Chiral XY chain with a biquadratic coupling in the potential 0.1(1 − cos 3x)

An infinite classical chain has planar spins at angles xᵢ, and H = Σ [W(xᵢ₊₁ − xᵢ) + V(xᵢ)], with W(d) = 1 − cos(d − a) + 0.2(1 − cos 2d) and V(x) = 0.1(1 − cos 3x). Bound the least energy per site, E₀, over all configurations and mean twists, for a = 50°, 70°, 85°, 125°, 140° and 165°.

Bounds are rounded outwards (lower ones down, upper ones up). Gaps come from the printed bounds.

Give the link from x to y the energy W(y − x) + (V(x) + V(y))/2 + u(y) − u(x). For any bounded u the last two terms telescope, so the cheapest link bounds E₀ from below. The symmetry (x, y) → (−y, −x) allows an odd u, so take u = Σ bₘ sin 3mx, with m = 1 to n. A linear program chooses the bₘ, and interval arithmetic on a refined grid, with a bound on the curvature between its points, proves each minimum. By periodicity only |y − x − a| ≤ π matters.

For a = 50°, the trial state, from a search of periodic ones, takes x = 11°, 39.6°, 80.4°, 109° and repeats 120° further on, a mean step of 30°. It gives E₀ ≤ 0.25167, while states with mean steps of 24° and 34.3° lie 1.8% and 2.1% higher (such comparisons use unrounded energies, and omit rivals with periods over 7 sites, which can lie closer or slightly lower). With u = 0 a cheapest link runs from about −13° to 13°, and changes sin 3x by 1.3, which a chain cannot do on average. Percentages are relative to the upper bound.

n | bₘ | lower bound | gap
0 | – | 0.1856 | 26%
1 | 0.05 | 0.24369 | 3.2%
2 | 0.0500, 0.0044 | 0.25144 | 0.091%

For a = 70°, the trial state takes x = 20.2°, 79.1°, 120°, 160.9°, 219.8° and repeats 240° further on, a mean step of 48°. It gives E₀ ≤ 0.38556, while states with mean steps of 51.4° and 40° lie 0.54% and 1.2% higher. With u = 0 a cheapest link runs from about −19° to 19°, and changes sin 3x by 1.7.

n | bₘ | lower bound | gap
0 | – | 0.3489 | 9.5%
1 | 0.018 | 0.37880 | 1.8%
2 | 0.0159, 0.0046 | 0.38335 | 0.57%
3 | 0.0172, 0.0045, 0.0020 | 0.38475 | 0.21%
5 | not listed | 0.38543 | 0.034%

For a = 85°, the trial state takes x = 0°, 95.2°, 144.8° and repeats 240° further on, a mean step of 80°. It gives E₀ ≤ 0.46271, while states with mean steps of 85.7° and 90° lie 0.30% and 0.54% higher. With u = 0 a cheapest link runs from about 14° to 106°, and changes sin 3x by −1.3.

n | bₘ | lower bound | gap
0 | – | 0.4325 | 6.5%
1 | −0.018 | 0.45341 | 2.0%
2 | −0.0086, −0.0107 | 0.46226 | 0.097%

For a = 125°, the trial state takes x = 0°, 135.3°, 281.5°, 438.5°, 584.7° and repeats 720° further on, a mean step of 144°. It gives E₀ ≤ 0.27962, while states with mean steps of 140° and 137.1° lie 0.49% and 1.4% higher. With u = 0 a cheapest link runs from about −131° to 11°, and changes sin 3x by 1.1.

n | bₘ | lower bound | gap
0 | – | 0.2113 | 24%
1 | 0.061 | 0.2690 | 3.8%
2 | 0.0619, 0.0061 | 0.27840 | 0.44%
3 | 0.06143, 0.00608, 0.00077 | 0.27936 | 0.093%

For a = 140°, the trial state has 10 relaxed values of x (not listed) and repeats 1560° further on, a mean step of 156°. It gives E₀ ≤ 0.19920, while states with mean steps of 154.3° and 160° lie 0.40% and 1.3% higher. With u = 0 a cheapest link runs from about −136° to 16°, and changes sin 3x by 1.5.

n | bₘ | lower bound | gap
0 | – | 0.1430 | 28%
1 | 0.035 | 0.19350 | 2.9%
2 | 0.03447, 0.00293 | 0.19888 | 0.16%

For a = 165°, the trial state takes x = 0°, 169.5°, 344.1°, 511.4°, 688.5°, 855.9°, 1030.5° and repeats 1200° further on, a mean step of 171.4°. It gives E₀ ≤ 0.11175, while states with mean steps of 168° and 180° lie 2.9% and 14% higher. With u = 0 a cheapest link runs from about −143° to 23°, and changes sin 3x by 1.9.

n | bₘ | lower bound | gap
0 | – | 0.0874 | 22%
1 | 0.0112 | 0.10840 | 3.0%
2 | 0.0105, 0.0034 | 0.11091 | 0.75%
3 | 0.0107, 0.0038, 0.0006 | 0.11166 | 0.081%

The lower bounds took 4 s.